Ground state of 27 particles with the Yukawa repulsion exp(−3r)/r in a hard-walled disc

27 identical classical particles are confined to the disc ρ ≤ 1 in 2 dimensions. Each of the 351 pairs adds v = exp(−3r)/r, with r the straight-line distance. Enclose the lowest energy E₀ over all configurations.

Bounds, including the cost of any other n, are rounded outwards (lower ones down, upper ones up). Gaps come from the printed bounds, and shares of the gap are rounded so that they add up.

The tangent in r² at r = 1.44 gives v ≥ 0.033803 − 0.011848r² (rounded outwards). All points lie in a ball of squared radius 1, so Σ_pairs r² ≤ 729, and E₀ ≥ 3.2. A regular 27-gon at ρ = 1 has the distances 0.232, 0.461, 0.684, 0.898, 1.099, 1.286, 1.455, 1.604, 1.732, 1.836, 1.916, 1.97, 1.997. Unrounded, they give v = 2.146, 0.5434, 0.1878, 0.07541, 0.03366, 0.01644, 0.008747, 0.005065, 0.003197, 0.002205, 0.001665, 0.001379, 0.001254, so E₀ ≤ 81.8.

The best of 600 numerical descents (2 mirror lines), with its particles grouped by ρ, and with distances and energies from the unrounded positions:
particles | ρ | azimuths φ (°) | nearest r | Σv within
1 | 0 | – | 0.542 | 0
8 | 0.542 | 15 60 105 150 195 240 285 330 | 0.415 | 7.129
18 | 1 | 0 20 40 60 80 100 120 140 160 180 200 220 240 260 280 300 320 340 | 0.346 | 23.104
Pairs between rows add 2.898 (1 with 2), 0.896 (1 with 3), 16.671 (2 with 3). The total, verified and rounded up, gives E₀ ≤ 50.698.

Let K(x, x′) = Σ_m K_m(ρ, ρ′) cos m(φ − φ′). If each K_m is a positive semidefinite form in a few functions of ρ, then Σ_ij K, with i = j included, is a sum of squares. Subtracting it and sharing the one-body terms among the pairs gives E₀ ≥ 351 min [v − 2K(x, x′) + W(x) + W(x′)] with W = −K(x, x)/26. With functions adapted to the trial configuration above, a semidefinite program picks K at sampled positions, and the minimum is then bounded rigorously on small cells that cover all positions. Its dual, the relaxed optimum, is a pair distribution that no configuration need have. The table gives its (uncertified) particle count and mean ρ in zones cut midway between the rows above. Gaps are relative to 27a|v′(a)| = 56.3, with a = 0.346 the median nearest distance.
functions for m = 0, 1, … | relaxed optimum | lower bound | gap | seconds
3 2 2 1 1 | 1.14 at 0.21, 1.48 at 0.41, 24.38 at 1 | 26.7 | 43% | 5.6
5 3 3 2 2 1 1 1 | 0.72 at 0.12, 5.08 at 0.47, 21.2 at 1 | 41.74 | 16% | 7.2
6 5 4 4 3 3 2 2 2 1 1 1 | 1 at ≈0, 6.98 at 0.52, 19.02 at 1 | 49.14 | 2.8% | 7.9
8 7 6 6 5 5 4 4 4 3 3 2 2 2 1 1 1 1 | 1.01 at ≈0, 7.74 at 0.54, 18.25 at 1 | 50.640 | 0.10% | 18
11 9 9 8 8 7 7 6 6 5 5 5 4 4 4 3 3 2 2 2 1 1 1 1 1 1 | 1 at ≈0, 7.76 at 0.54, 18.24 at 1 | 50.646 | 0.092% | 38

A harmonic costs nothing on a thin ring where its own sum vanishes. On the trial's largest row, the unrounded angles give Σ_ij cos m(φ − φ′) = 0, 1×10⁻⁵, 0, 0, 0, 2×10⁻⁸, 0, 0.01, 0, 0.01, 0, 2×10⁻⁸, 0, 2×10⁻⁹ for m = 1 to 14. Of the best kernel's gap of 0.052 (with shares from unrounded values), 22% is the trial's Σ_ij K, led by m = 0 (20%). Passing from sampled positions to whole cells loses 67%, and the rest is pairs above the minimum.

The number n of particles with ρ < 0.28125 is 1 in the trial and 1 in the best kernel's relaxed optimum. Once n is fixed, pairs with two, one or no particles there can have separate minima. For n = 1 a new kernel gives 26 × 0.141947 + 325 × 0.1444847 ≥ 50.648. One more kernel is made for n = 0 and one for n = 2 to 27 together (123 s in all), and each n takes the best bound from any kernel, the earlier ones included:
n | E, at least
0 | 51.087
1 | 50.648
2 | 50.758
3 | 50.944
4 to 27 | 51.123
Every ground state thus has n = 1, and any other n costs at least 0.06 more. In all, 50.648 ≤ E₀ ≤ 50.698, a gap of 0.089% against the tangent's 84%.